A wire network of nine cells at flux 2/5 per square

· 1 · ·
2 3 4 5
6 7 8 9

Equal digits mark the unit squares of one cell, and thin wires follow the cells' outlines. With f = 2/5 flux quanta per square, bound the lowest eigenvalue λ of (−i d/ds − a)², where a is the vector potential along a wire and junctions are Kirchhoff. In a superconductor, λ sets the Little–Parks shift of Tc.

Bounds are rounded outwards (lower ones down, upper ones up). Percentages come from the printed bounds.

From the picture's lower left corner, the junctions are at A(1, 2), B(2, 2), C(3, 2), D(0, 1), E(1, 1), F(2, 1), G(3, 1), H(4, 1), I(1, 0), J(2, 0), K(3, 0). A ring of length P whose flux is δ from an integer costs at least (2πδ/P)². Share out each wire's kinetic energy among rings:

cells enclosed | wires | P | flux | level | share | share×level ≥
1 | AB AB′ | 4 | 2/5 | π²/25 | 1/2 | 0.197
2 | AD AE DE | 4 | 2/5 | π²/25 | 1/2 | 0.197
3 | AB AE BF EF | 4 | 2/5 | π²/25 | 1/2 | 0.197
4 | BC BF CG FG | 4 | 2/5 | π²/25 | 1/2 | 0.197
5 | CG CH GH | 4 | 2/5 | π²/25 | 1/2 | 0.197
6 | DE DI EI | 4 | 2/5 | π²/25 | 1/2 | 0.197
7 | EF EI FJ IJ | 4 | 2/5 | π²/25 | 1/2 | 0.197
8 | FG FJ GK JK | 4 | 2/5 | π²/25 | 1/2 | 0.197
9 | GH GK HK | 4 | 2/5 | π²/25 | 1/2 | 0.197
1, 2, 3, 4, 5, 6, 7, 8, 9 | AB′ AD BC CH DI HK IJ JK | 14 | 18/5 | 4π²/1225 | 1/2 | 0.016

No wire's shares may exceed 1 in all, and each wire collects share×level from every ring through it. The phase θ is for later.

wire | cells beside it | ℓ | θ = 2πf∫x dy | share used | cost per probability
AB | 1, 3 | 1 | 0 | 1 | 0.197 + 0.197 = 0.394
AB′ | 1 | 3 | −4π/5 | 1 | 0.197 + 0.016 = 0.213
AD | 2 | 2 | 0 | 1 | 0.197 + 0.016 = 0.213
AE | 2, 3 | 1 | −4π/5 | 1 | 0.197 + 0.197 = 0.394
BC | 4 | 1 | 0 | 1 | 0.197 + 0.016 = 0.213
BF | 3, 4 | 1 | −8π/5 | 1 | 0.197 + 0.197 = 0.394
CG | 4, 5 | 1 | −12π/5 | 1 | 0.197 + 0.197 = 0.394
CH | 5 | 2 | −16π/5 | 1 | 0.197 + 0.016 = 0.213
DE | 2, 6 | 1 | 0 | 1 | 0.197 + 0.197 = 0.394
DI | 6 | 2 | 0 | 1 | 0.197 + 0.016 = 0.213
EF | 3, 7 | 1 | 0 | 1 | 0.197 + 0.197 = 0.394
EI | 6, 7 | 1 | −4π/5 | 1 | 0.197 + 0.197 = 0.394
FG | 4, 8 | 1 | 0 | 1 | 0.197 + 0.197 = 0.394
FJ | 7, 8 | 1 | −8π/5 | 1 | 0.197 + 0.197 = 0.394
GH | 5, 9 | 1 | 0 | 1 | 0.197 + 0.197 = 0.394
GK | 8, 9 | 1 | −12π/5 | 1 | 0.197 + 0.197 = 0.394
HK | 9 | 2 | −16π/5 | 1 | 0.197 + 0.016 = 0.213
IJ | 7 | 1 | 0 | 1 | 0.197 + 0.016 = 0.213
JK | 8 | 1 | 0 | 1 | 0.197 + 0.016 = 0.213

The cheapest wire bounds the whole, so λ ≥ 0.213, set by AB′, AD, BC, CH, DI, HK, IJ and JK. From above, London's trial state has constant modulus. If its phase winds (0, 0, 1, 0, 1, 1, 0, 1, 0) times around the cells, its loop currents 2πj obey Kirchhoff's equations, with lengths as resistances and winding − flux as the source:

4j₁ − j₃ = −2/5
4j₂ − j₃ − j₆ = −2/5
−j₁ − j₂ + 4j₃ − j₄ − j₇ = 1 − 2/5
−j₃ + 4j₄ − j₅ − j₈ = −2/5
−j₄ + 4j₅ − j₉ = 1 − 2/5
−j₂ + 4j₆ − j₇ = 1 − 2/5
−j₃ − j₆ + 4j₇ − j₈ = −2/5
−j₄ − j₇ + 4j₈ − j₉ = 1 − 2/5
−j₅ − j₈ + 4j₉ = −2/5

Thus j ≈ (−0.0683473, −0.0326661, 0.1266108, 0.0038919, 0.1440328, 0.1427247, 0.0035649, 0.1449240, −0.0277608), and Σj×(right side) ≈ 0.383502. Times 4π², over the total length 25, this gives λ ≤ 0.6057. The windings (0, 0, 1, 0, 0, 1, 0, 1, 0) give the next-lowest value, 0.6175.

Solving on each wire gives an exact count. The levels below k² number Σ⌊kℓ/π⌋ plus the negative pivots of the Hermitian matrix with diagonal Σ cot kℓ and off-diagonals −Σexp(iθ)/sin kℓ.

Here every kℓ is below π, so only the pivots count.

k | pivots, A to K | count
0.6951 | 2.02, 2.61, 1.65, 0.921, 2.28, 2.46, 2.60, 0.544, 1.22, 0.475, 0.0012 | 0
0.6952 | 2.01, 2.61, 1.65, 0.920, 2.28, 2.45, 2.59, 0.543, 1.21, 0.465, −0.0055 | 1

The count gives 0.48316 ≤ λ ≤ 0.48331. The rings reach 44% of that upper bound, and London's exceeds it by 25%.

The three methods at this and other fields:

flux f | rings' bound, best shares | λ | London's bound | windings
1/12 | 0.0432 | 0.0696 to 0.0697 | 0.0711 | (0, 0, 0, 0, 0, 0, 0, 0, 0)
1/6 | 0.118 | 0.221 to 0.222 | 0.285 | (0, 0, 0, 0, 0, 0, 0, 0, 0)
1/4 | 0.182 | 0.338 to 0.339 | 0.445 | (0, 0, 1, 0, 0, 0, 0, 0, 0)
1/3 | 0.152 | 0.437 to 0.438 | 0.538 | (0, 0, 1, 0, 0, 0, 0, 1, 0)
2/5 | 0.213 | 0.48316 to 0.48331 | 0.606 | (0, 0, 1, 0, 1, 1, 0, 1, 0)
5/12 | 0.229 | 0.472 to 0.473 | 0.586 | (0, 0, 1, 0, 1, 1, 0, 1, 0)
1/2 | 0.333 | 0.438 to 0.439 | 0.570 | (0, 0, 1, 0, 1, 1, 0, 1, 0)